He₂³⁺ at a bond length of 0.3: bounding the mean distance from a nucleus from both sides by a moment bootstrap

An electron moves around two fixed nuclei on the z axis: A, of charge 2, at z = −0.15, and B, of charge 2, at z = 0.15. Its distances are a from A and b from B. E is the ground-state energy. In atomic units, without the constant Coulomb energy between A and B,
  H = −∇²/2 + V, with V = −2/a − 2/b.
Take it as known from a trial state that E ≤ −6.68593. The trial state's other means are not bounds, however. The task is to bound the mean distance from a nucleus in the exact state, without a basis set.

Use the prolate spheroidal coordinates λ = 10(a + b)/3 and μ = 10(a − b)/3, and let p = λ² − μ², so that λ ≥ 1, −1 ≤ μ ≤ 1 and V = −80λ/(3p). The lowest state is unique and has no nodes, so it is a function of λ and μ that is even in μ. With Δ = ∇²,
  |∇λ|² = 400(λ² − 1)/(9p), |∇μ|² = 400(1 − μ²)/(9p), ∇λ·∇μ = 0, Δλ = 800λ/(9p), Δμ = −800μ/(9p).
The quantity to bound is the mean of O = 3λ/20. In the trial state, which comes from a large variational calculation, this mean is about 0.471 (computed).

Let ψ be the lowest state, ⟨X⟩ the mean of X with weight |ψ|², and g = ∇ ln ψ. For any function f, ⟨f(H − E)⟩ = 0, which after integrating by parts reads
  ⟨f|g|²/2 + f(V − E) − Δf/4⟩ = 0.
For any vector field Y, integrating by parts gives
  ⟨Y·g + div Y/2⟩ = 0,
where div(h∇v) = ∇h·∇v + hΔv. Here Y and ∇f must stay bounded near the charges, have no jumps, and grow at most like a power, so that no boundary term is left. The bootstrap keeps a few of these identities, forgets that they come from a wave function, and allows any probability distribution of the configuration and of g that satisfies them. The bound is the most extreme mean of any allowed distribution. An identity that this distribution already satisfies can't improve it alone. One that it violates may not either, if other distributions tie with it. To prove a bound, add the identities with multipliers, so that f and Y become sums. Completing the square in g gives
  ⟨f(V − E) − Δf/4 + div Y/2 − |Y|²/(2f)⟩ ≤ 0, provided that f ≥ 0.
As f ≥ 0, this stays true with E raised to −6.68593. Call the function in these brackets U. Then if O + U ≥ C everywhere, ⟨O⟩ ≥ C, and if O − U ≤ C everywhere, ⟨O⟩ ≤ C. “Proved” means that this was verified rigorously for all configurations by Bernstein subdivision. Proved bounds are rounded outwards. Limits are for ε → 0⁺, and a vanishing probability can still add to a mean that is large there. The distributions are rounded, so they meet even the kept identities only to within about 3% of their terms.

Each round scans a list of 26 simple identities for single additions, taking each f with its matching Y. It also looks for groups, by adding all the identities up to some degree and, if they gain, dropping the least useful in turn. It sets aside additions that gain too little, are numerically doubtful, or would bring more than 6 new identities or 14 in all. Of the rest it keeps the one with the largest estimate of ln(old gap/new gap)/(n + 1), even if another has a better bound. Here n is the number of identities added, and the gap is to the trial state's mean of O. Any other additions shown are picked afterwards, and only if their bounds are worse and don't nearly tie. The tests on the distributions also come afterwards, and play no part in the choice.

First the lower bound. Start with (1) and (2):
  (1) f = 1: ⟨|g|²⟩/2 − 80⟨λ/p⟩/3 − E = 0.
  (2) Y = ∇λ: ⟨∇λ·g⟩ + 400⟨λ/p⟩/9 = 0.
With f = 0.01 and Y = 0.01∇λ, ⟨O⟩ ≥ 0.25 is proved.

Round 1. Some of the candidate identities:
  (3) Y = λμ∇μ: ⟨λμ∇μ·g⟩ + 200⟨λ/p⟩/9 − 200⟨λμ²/p⟩/3 = 0.
  (4) Y = μ²∇λ: ⟨μ²∇λ·g⟩ + 400⟨λμ²/p⟩/9 = 0.
  (5) Y = μ∇μ: ⟨μ∇μ·g⟩ + 200⟨1/p⟩/9 − 200⟨μ²/p⟩/3 = 0.
  (6) f = λ: ⟨λ|g|²⟩/2 − 200⟨λ/p⟩/9 − 80⟨λ²/p⟩/3 − E⟨λ⟩ = 0.
  (7) Y = λ∇λ: ⟨λ∇λ·g⟩ + 200⟨λ²/p⟩/3 − 200⟨1/p⟩/9 = 0.
Adding identities to those kept so far would give (computed):
  (3): ⟨O⟩ ≥ 0.314
  (4): no gain (meaning under about 1% of what is left to gain)
  (5), (6) and (7): ⟨O⟩ ≥ 0.381
Keep (5), (6) and (7). Leaving one of them out would give, for example (computed):
  (5) and (6) alone: ⟨O⟩ ≥ 0.314
  (6) and (7) alone: ⟨O⟩ ≥ 0.314
With f = 0.18 + 0.0102λ and Y = (0.1 + 0.01λ)∇λ − 0.02μ∇μ, ⟨O⟩ ≥ 0.378 is proved.
The allowed distribution with the smallest ⟨O⟩ is about this one (computed), which no wave function has:
  probability 0.58 at λ = 1.88, μ = 0 (in the midplane), with g = −0.596∇λ
  probability 0.42 at λ = 2.47, μ = 1 (on the axis, 0.22 from B), with g = −0.608∇λ + 0.097∇μ
  probability 0.41ε at λ = 1/ε + 1, μ = 0 (far away, in the midplane), with g = −0.98∇λ

Round 2. Some of the candidate identities, tested on this distribution with E = −6.68593:
  (8) f = λ²: ⟨λ²|g|²⟩/2 + 200⟨1/p⟩/9 − 200⟨λ²/p⟩/3 − 80⟨λ³/p⟩/3 − E⟨λ²⟩ = 0.
    Here the left side tends to +∞.
  (9) Y = λ²∇λ: ⟨λ²∇λ·g⟩ + 800⟨λ³/p⟩/9 − 400⟨λ/p⟩/9 = 0.
    Here the left side tends to −∞.
  (10) f = μ²: ⟨μ²|g|²⟩/2 − 200⟨1/p⟩/9 + 200⟨μ²/p⟩/3 − 80⟨λμ²/p⟩/3 − E⟨μ²⟩ = 0.
    Here the left side is 3.45 − 5.48 + 5.49 − 5.42 + 2.81 ≈ 0.85.
  (4) as above.
    Here the left side is −11.3 + 9.0 ≈ −2.3.
  (3) as above.
    Here the left side is 0 + 11.4 − 13.6 ≈ −2.2.
Adding identities to those kept so far would give (computed):
  (8) and (9): ⟨O⟩ ≥ 0.448
  (4) and (10): ⟨O⟩ ≥ 0.384
  (3): ⟨O⟩ ≥ 0.383
Keep (8) and (9). Leaving one of them out would give, for example (computed):
  (8) alone: ⟨O⟩ ≥ 0.447
With f = 0.3342 − 0.029λ + 0.0009λ² and Y = (0.15 − 0.003λ − 0.0003λ²)∇λ − 0.026μ∇μ, ⟨O⟩ ≥ 0.447 is proved.
The allowed distribution with the smallest ⟨O⟩ is about this one (computed), which no wave function has:
  probability 0.57 at λ = 1.76, μ = 0.62 (0.17 from B), with g = −0.503∇λ + 0.056∇μ
  probability 0.29 at λ = 4.64, μ = 0 (in the midplane), with g = −0.592∇λ
  probability 0.14 at λ = 4.6, μ = 0 (in the midplane), with g = −0.591∇λ

Round 3. Some of the candidate identities, tested on this distribution with E = −6.68593:
  (11) f = λ³: ⟨λ³|g|²⟩/2 + 200⟨λ/p⟩/3 − 400⟨λ³/p⟩/3 − 80⟨λ⁴/p⟩/3 − E⟨λ³⟩ = 0.
    Here the left side is 329 + 31 − 418 − 299 + 306 ≈ −51.
  (10) as above.
    Here the left side is 0.96 − 5.11 + 5.38 − 3.79 + 1.46 ≈ −1.10.
  (4) as above.
    Here the left side is −3.79 + 6.32 ≈ 2.53.
  (12) Y = λ³∇λ: ⟨λ³∇λ·g⟩ + 1000⟨λ⁴/p⟩/9 − 200⟨λ²/p⟩/3 = 0.
    Here the left side is −1120 + 1250 − 70 ≈ 60.
Adding identities to those kept so far would give (computed):
  (4) and (10): ⟨O⟩ ≥ 0.4494
  (11) and (12): ⟨O⟩ ≥ 0.4578
Keep (11) and (12). Leaving one of them out would give, for example (computed):
  (11) alone: no gain
With f = 0.3011 + 0.031λ − 0.0141λ² + 0.00092λ³ and Y = (0.16 + 0.015λ − 0.007λ² + 0.0005λ³)∇λ − 0.029μ∇μ, ⟨O⟩ ≥ 0.4571 is proved.
One more round was tried, but did not end in a better proved bound.

Now the upper bound. Start with (1) and (2).
No bound is found with these alone, so the search first adds (5), (6) and (7).
With f = 0.03581λ − 0.004 and Y = (0.019 + 0.012λ)∇λ − 0.01μ∇μ, ⟨O⟩ ≤ 0.505 is proved.
The allowed distribution with the largest ⟨O⟩ is about this one (computed), which no wave function has:
  probability 0.79 at λ = 2, μ = 0.48 (0.23 from B), with g = −0.636∇λ + 0.071∇μ
  probability 0.21 at λ = 2.6, μ = 1 (on the axis, 0.24 from B), with g = −0.563∇λ + 0.11∇μ
  probability 1.2ε at λ = 1/ε + 1, μ = 1 (far away, on the axis, on the side of B), with g = −0.335∇λ

Round 1. Some of the candidate identities, tested on this distribution with E = −6.68593:
  (4) as above.
    Here the left side is −9.35 + 8.50 ≈ −0.85.
  (3) as above.
    Here the left side is 0.5 + 11.4 − 12.8 ≈ −0.9.
  (10) as above.
    Here the left side is 2.79 − 5.47 + 5.65 − 5.10 + 2.62 ≈ 0.49.
  (8) as above.
    Here the left side tends to +∞.
  (9) as above.
    Here the left side tends to −∞.
Adding identities to those kept so far would give (computed):
  (4): no gain
  (3): no gain
  (4) and (10): ⟨O⟩ ≤ 0.503
  (8) and (9): ⟨O⟩ ≤ 0.477
Keep (8) and (9). Leaving one of them out would give, for example (computed):
  (8) alone: ⟨O⟩ ≤ 0.487
With f = 0.0075 + 0.0005λ + 0.00547λ² and Y = (0.006 − 0.001λ + 0.003λ²)∇λ − 0.006μ∇μ, ⟨O⟩ ≤ 0.4769 is proved.
The allowed distribution with the largest ⟨O⟩ is about this one (computed), which no wave function has:
  probability 0.583 at λ = 1.88, μ = 0.49 (0.21 from B), with g = −0.53∇λ + 0.11∇μ
  probability 0.41 at λ = 5.07, μ = 1 (on the axis, 0.61 from B), with g = −0.518∇λ + 0.04∇μ
  probability 0.007 at λ = 1, μ = 0.86 (between A and B, 0.021 from B), with g = −0.594∇λ + 0.383∇μ
  probability 0.063ε² at λ = 1/ε + 1, μ = 1 (far away, on the axis, on the side of B), with g = −0.548∇λ

Round 2. Some of the candidate identities, tested on this distribution with E = −6.68593:
  (10) as above.
    Here the left side is 3.14 − 4.90 + 5.26 − 4.90 + 3.71 ≈ 2.31.
  (4) as above.
    Here the left side is −12.0 + 8.2 ≈ −3.8.
  (13) Y = λμ²∇λ: ⟨λμ²∇λ·g⟩ + 200⟨λ²μ²/p⟩/3 − 200⟨μ²/p⟩/9 = 0.
    Here the left side is −52.6 + 39.8 − 1.8 ≈ −14.6.
  (3) as above.
    Here the left side is 0.7 + 9.9 − 12.3 ≈ −1.7.
Adding identities to those kept so far would give (computed):
  (4) and (10): ⟨O⟩ ≤ 0.4741
  (4): ⟨O⟩ ≤ 0.4742
  (13): ⟨O⟩ ≤ 0.4733
  (3): ⟨O⟩ ≤ 0.4764
Keep (13). With f = 0.01259 − 0.00216λ + 0.0059λ² and Y = (0.007 − 0.0016λ + 0.0032λ² − 0.00027λμ²)∇λ − 0.0065μ∇μ, ⟨O⟩ ≤ 0.47344 is proved.
The allowed distribution with the largest ⟨O⟩ is about this one (computed), which no wave function has:
  probability 0.523 at λ = 1.79, μ = 0.54 (0.19 from B), with g = −0.516∇λ + 0.13∇μ
  probability 0.26 at λ = 4, μ = 1 (on the axis, 0.45 from B), with g = −0.516∇λ + 0.066∇μ
  probability 0.21 at λ = 5.6, μ = 0 (in the midplane), with g = −0.53∇λ
  probability 0.007 at λ = 1, μ = 0.78 (between A and B, 0.033 from B), with g = −0.517∇λ + 0.31∇μ

Round 3. Some of the candidate identities, tested on this distribution with E = −6.68593:
  (3) as above.
    Here the left side is 0.8 + 9.9 − 11.6 ≈ −0.9.
  (10) as above.
    Here the left side is 2.24 − 4.92 + 5.37 − 4.64 + 2.79 ≈ 0.84.
  (4) as above.
    Here the left side is −8.61 + 7.73 ≈ −0.88.
Adding identities to those kept so far would give (computed):
  (4): ⟨O⟩ ≤ 0.47325
  (3) and (10): ⟨O⟩ ≤ 0.47249
  (4) and (10): ⟨O⟩ ≤ 0.47291
Keep (3) and (10). Leaving one of them out would give, for example (computed):
  (3) alone: ⟨O⟩ ≤ 0.47329
  (10) alone: ⟨O⟩ ≤ 0.47308
With f = 0.006575 − 0.00162λ + 0.00587λ² + 0.0023μ² and Y = (0.00458 − 0.0015λ + 0.0032λ² − 0.00006λμ²)∇λ + (0.00085λμ − 0.00532μ)∇μ, ⟨O⟩ ≤ 0.47251 is proved.
The allowed distribution with the largest ⟨O⟩ is about this one (computed), which no wave function has:
  probability 0.458 at λ = 1.94, μ = 0 (in the midplane), with g = −0.537∇λ
  probability 0.22 at λ = 4.1, μ = 1 (on the axis, 0.47 from B), with g = −0.515∇λ + 0.018∇μ
  probability 0.21 at λ = 5.6, μ = 0 (in the midplane), with g = −0.532∇λ
  probability 0.067 at λ = 1.8, μ = 1 (on the axis, 0.12 from B), with g = −0.486∇λ + 0.152∇μ
  probability 0.045 at λ = 1.21, μ = 0.79 (0.063 from B), with g = −0.506∇λ + 0.232∇μ

Round 4. Some of the candidate identities, tested on this distribution with E = −6.68593:
  (14) Y = λ²μ∇μ: ⟨λ²μ∇μ·g⟩ + 200⟨λ²/p⟩/9 − 200⟨λ²μ²/p⟩/3 = 0.
    Here the left side is 0.2 + 23.9 − 25.3 ≈ −1.2.
  (15) Y = λμ³∇μ: ⟨λμ³∇μ·g⟩ + 200⟨λμ²/p⟩/3 − 1000⟨λμ⁴/p⟩/9 = 0.
    Here the left side is 0.1 + 10.1 − 15.1 ≈ −4.9.
  (16) f = μ⁴: ⟨μ⁴|g|²⟩/2 − 400⟨μ²/p⟩/3 + 2000⟨μ⁴/p⟩/9 − 80⟨λμ⁴/p⟩/3 − E⟨μ⁴⟩ = 0.
    Here the left side is 1.7 − 10.3 + 14.4 − 3.6 + 2.0 ≈ 4.2.
  (17) Y = μ⁴∇λ: ⟨μ⁴∇λ·g⟩ + 400⟨λμ⁴/p⟩/9 = 0.
    Here the left side is −6.70 + 6.05 ≈ −0.65.
  (4) as above.
    Here the left side is −6.83 + 6.73 ≈ −0.10.
  (18) Y = μ³∇μ: ⟨μ³∇μ·g⟩ + 200⟨μ²/p⟩/3 − 1000⟨μ⁴/p⟩/9 = 0.
    Here the left side is 0.10 + 5.15 − 7.19 ≈ −1.94.
Adding identities to those kept so far would give (computed):
  (14): ⟨O⟩ ≤ 0.47226
  (15): ⟨O⟩ ≤ 0.47219
  (16) and (17): ⟨O⟩ ≤ 0.47221
  (4): ⟨O⟩ ≤ 0.47247
  (18): ⟨O⟩ ≤ 0.47223
Keep (15). With f = 0.00204 − 0.00211λ + 0.00604λ² + 0.0031μ² and Y = (0.00228 − 0.0017λ + 0.0033λ²)∇λ + (−0.00474μ + 0.00123λμ − 0.0001λμ³)∇μ, ⟨O⟩ ≤ 0.47223 is proved.

Together, 0.4571 ≤ ⟨O⟩ ≤ 0.47223.